The one-dimensional exponential model of H–He–H

Four electrons on a continuous line repel by w(r) = exp(−r/3), in atomic units. Fixed nuclei of charges 1, 2 and 1 at x = −2.5, 0 and 2.5 attract each with v(x) = −exp(−|x + 2.5|/3) − 2 exp(−|x|/3) − exp(−|x − 2.5|/3). E is the lowest singlet, and E′ the lowest triplet. Nuclear repulsion is not included.

Bounds, including those on v, orbital energies and Onsager's cost, are rounded outwards (lower ones down, upper ones up). Gaps and the percentage recovered come from the printed numbers.

Cutting the line at ±14 with Neumann conditions can only lower E, and v ≥ −0.045 outside. With one, two, three or four electrons out there, their repulsion dropped and the rest bounded as below, the energy is at least −4.941 − 0.045 = −4.986, −4.032 − 2 × 0.045 = −4.122, −2.360 − 3 × 0.045 = −2.495 or −4 × 0.045 = −0.180. So a lower bound for |x| < 14 holds on the whole line, up to −4.986.

At the nuclei, v(0) = −exp(−5/6) − 2 − exp(−5/6) = −2.869 and v(2.5) = −exp(−5/3) − 2 exp(−5/6) − 1 = −2.058. Inside the cuts, orbitals 1 to 6 have energies of at least −2.360, −1.844, −1.513, −1.109, −0.799, −0.557. Dropping w gives E ≥ −2 × 2.360 − 2 × 1.844 = −8.408.

Onsager: w is positive definite, so the four electrons with countercharges 1, 1.4 and 1 at −2.5, 0 and 2.5 have energy ≥ 0, self-terms included. In place of their repulsion, v becomes −0.6 exp(−|x|/3), at a cost of ½(4 + 1² + 1.4² + 1²)w(0) + 2.8w(2.5) + w(5) ≤ 5.386. The new levels inside the cuts give E ≥ −2 × 0.368 − 2 × 0.139 − 5.386 = −6.400, recovering 67% of w's effect (about 3.00).

A preliminary trial state gives E ≤ −5.4. Bazley's inequality w ≥ P[P(w + c)⁻¹P]⁻¹P − c holds for any projection P and shift c > 0. If P keeps the orbital products with energy under the cutoff −5.4 + 6c, all others stay at or above −5.4, and a finite matrix gives the bound. Projected singly, the pairs in the orbitals (1,1,2,2), even or odd under exchange, would trade means for harmonic means:
pair | number | ⟨w⟩ | 1/⟨1/(w + 0.02)⟩ − 0.02
(1,1) even | 1 | 0.721 | 0.668
(1,2) odd | 3 | 0.569 − 0.091 ≈ 0.478 | 0.427
(1,2) even | 1 | 0.569 + 0.091 ≈ 0.660 | 0.592
(2,2) even | 1 | 0.541 | 0.409
First order is about −8.408 + 0.721 + 3 × 0.478 + 0.660 + 0.541 ≈ −5.052. The cutoff −5.28 keeps 152 singlets and gives −5.415. The best trial state's main configurations in the first eight orbitals have these uncertified weights.
orbitals | energy | in that matrix's lowest state | in the best trial state
(1,1,2,2) | −2 × 2.360 − 2 × 1.844 = −8.408 | 0.5336 | 0.5311
(1,1,2,4) | −2 × 2.360 − 1.844 − 1.109 = −7.673 | 0.2406 | 0.2407
(1,2,2,3) | −2.360 − 2 × 1.844 − 1.513 = −7.561 | 0.0823 | 0.0837
(1,1,3,3) | −2 × 2.360 − 2 × 1.513 = −7.746 | 0.0723 | 0.0720
(1,1,3,5) | −2 × 2.360 − 1.513 − 0.799 = −7.032 | 0.0185 | 0.0184
(1,1,2,6) | −2 × 2.360 − 1.844 − 0.557 = −7.121 | 0.0164 | 0.0163
(1,1,4,4) | −2 × 2.360 − 2 × 1.109 = −6.938 | 0.0158 | 0.0157
all others | – | 0.0205 | 0.0221

Rayleigh–Ritz with walls at ±14 gives upper bounds, and gaps are relative to w's effect, 3.00.
c | cutoff | Neumann states | lower | upper | gap | time
0.02 | −5.28 | 152 | −5.4144 | −5.4077 | 0.22% | 0.34 s
0.15 | −4.5 | 368 | −5.4116 | −5.4081 | 0.12% | 0.59 s
0.3 | −3.6 | 905 | −5.4104 | −5.4084 | 0.067% | 1.7 s
At the fixed cutoff −4.5, c = 0.0075 gives −5.4127, c = 0.075 gives −5.4120, c = 0.15 gives −5.4116 and c = 0.165 gives only the omitted states' −4.5 − 6 × 0.165 = −5.49. Altogether −5.4104 ≤ E ≤ −5.4084.

The same method encloses the other state.
state | bound without w (inside the cuts) | main orbitals and weight | lower | upper | minus E
lowest triplet | −8.077 | (1,1,2,3), 59% | −5.3191 | −5.3171 | [0.0893, 0.0933]

Moving the three nuclei gives:
spacings | nuclear repulsion | that plus E | E′ − E
1.5, 1.5 | 4w(1.5) + w(3) = 2.7940 | [−3.3041, −3.3014] | [0.1822, 0.1883]
2, 2 | 4w(2) + w(4) = 2.3173 | [−3.4347, −3.4315] | [0.1414, 0.1479]
2.5, 2.5 | 4w(2.5) + w(5) = 1.92727 | [−3.4832, −3.4811] | [0.0893, 0.0933]
3, 3 | 4w(3) + w(6) = 1.6069 | [−3.4966, −3.4941] | [0.0421, 0.0481]
4, 4 | 4w(4) + w(8) = 1.1239 | [−3.5063, −3.5030] | [0.0012, 0.0089]
The total falls at each step outwards.